Lower bounds from spin-reflection positivity for an 11-site piece of the triangular lattice in the attractive Hubbard model

The sites, with one orbital each, lie on a triangular grid:

 1   2   3   4   5
   6   7       8
 9      10  11

The 15 nearest-neighbour bonds are 1–2–3–4–5, 6–7, 10–11, 1–6, 2–6, 2–7, 3–7, 4–8, 5–8, 6–9, 7–10 and 8–11. The Hamiltonian is H = −t Σ hᵢⱼ + U Σ nᵢ↑nᵢ↓, where hᵢⱼ = Σσ (c†ᵢσ cⱼσ + h.c.) hops along a bond. Here t = 1 and U = −6, so energies are in units of t.

E(N) is the lowest energy of this finite lattice model with N electrons. We certify E(10) and its even neighbours.

Bounds are rounded outwards (lower ones down, upper ones up), unless marked ≈. Differences and percentages come from the printed numbers, and errors marked < are rounded up.

Every multiplet of 10 electrons has a state with five of each spin. Its amplitudes form a 462×462 matrix W, indexed by the up and down occupations a and b. H acts as L(W) = TW + WT + D∘W, where T is the one-body operator for five spinless fermions, ∘ multiplies entries and D(a, b) = −6a·b. So D is minus a Gram matrix.

Replacing a Hermitian W by |W| can't raise that term and changes no other, so some lowest state has W₀ ⪰ 0 (Lieb). If W ≻ 0 and L(W) ⪰ eW, then E(10) tr(W₀W) = tr(W₀L(W)) ≥ e tr(W₀W). This matrix form of Barta's bound needs only 462×462 factorizations for 213,444 amplitudes. The one-electron levels are −3.162, −2.263, −1.219, −0.944, −0.241, 0.366, 0.771, 1.187, 1.602, 1.703 and 2.200. W = 1 has L(W) = 2T − 30, so the lowest five give e ≈ 2×(−7.829) − 30 = −45.658. The best determinant found gives −34.30497 and a converged Lanczos vector −35.87670. Errors below are measured from the latter, as shares of the correlation energy between the two, 1.57173.

The matrix exp(−βT) is a number-projected BCS state, and multiplying its entries by exp(−gD), a Gutzwiller factor, keeps it positive. With tr W² = 1 and δ = 10⁻⁷ added to the diagonal, the largest e and the Rayleigh quotient bracket E(10) (a dash is below −100):

β | g = 0 | g = 0.05 | g = 0.1 | g = 0.2 | g = 0.3
0.15 | [−40.2, −33.7] | [−41.3, −32.9] | [−42.3, −32.3] | [−43.7, −31.3] | [−44.5, −30.7]
0.3 | [−39.6, −35.02] | [−38.4, −34.6] | [−39.7, −33.9] | [−41.9, −32.5] | [−43.4, −31.4]
0.4 | [−57, −35.02] | [−37.0, −35.14] | [−38.4, −34.6] | [−41.0, −33.1] | [−42.8, −31.9]
0.7 | [–, −33.6] | [−53, −35.13] | [−37.1, −35.51] | [−39.0, −34.4] | [−41.3, −32.8]
1.5 | [–, −31.0] | [−81, −33.6] | [−48, −35.08] | [−40.2, −35.27] | [−40.5, −33.7]
3 | [–, −30.0] | [−97, −32.7] | [−61, −34.4] | [−50, −35.18] | [−48, −33.9]

The best lower bound here, at β = 0.4 and g = 0.05, errs by 71%, and the best upper bound, at β = 0.7 and g = 0.1, by 23%. Lanczos vectors grown from W = 1 needn't be positive, so δ is tuned for their lower bounds.

steps | least eigenvalue of W | δ | E(10) ≥ | error | E(10) ≤ | error
4 | −0.01 | 0.03 | −37.96 | 133% | −35.091 | 50%
8 | −0.01 | 0.03 | −38.73 | 182% | −35.689 | 12%
12 | −0.003 | 0.03 | −39.72 | 245% | −35.810 | 4.2%
16 | −0.002 | 0.01 | −39.67 | 241% | −35.852 | 1.6%
24 | −3×10⁻⁴ | 0.003 | −38.06 | 139% | −35.87583 | 0.055%
32 | 3×10⁻⁵ | 10⁻⁴ | −36.21 | 21% | −35.87668 | 0.0013%
48 | 10⁻⁵ | 3×10⁻⁶ | −35.888 | 0.72% | −35.87670 | <0.0007%

After 126 Lanczos steps, W's eigenvalues begin 0.600, 0.332, 0.252, 0.221 and 0.197. With δ = 10⁻⁹ it proves −35.87671 ≤ E(10) ≤ −35.87670, in 1.7 s. Other sectors go the same way.

N | size of W | free electrons | E(N) ≥ | E(N) ≤ | E(N) − E(N − 2)
4 | 55 | −10.850 | −16.3636 | −16.3635 | –
6 | 165 | −13.288 | −23.2066 | −23.2065 | [−6.8431, −6.8429]
8 | 330 | −15.176 | −29.7646 | −29.7645 | [−6.5581, −6.5579]
10 | 462 | −15.658 | −35.8768 | −35.8767 | [−6.1123, −6.1121]
12 | 462 | −14.926 | −41.6297 | −41.6296 | [−5.7530, −5.7528]
14 | 330 | −13.384 | −47.0072 | −47.0071 | [−5.3776, −5.3774]

So at N = 10 the next pair costs 0.3591 to 0.3595 more than the last, against 1.214 for free electrons.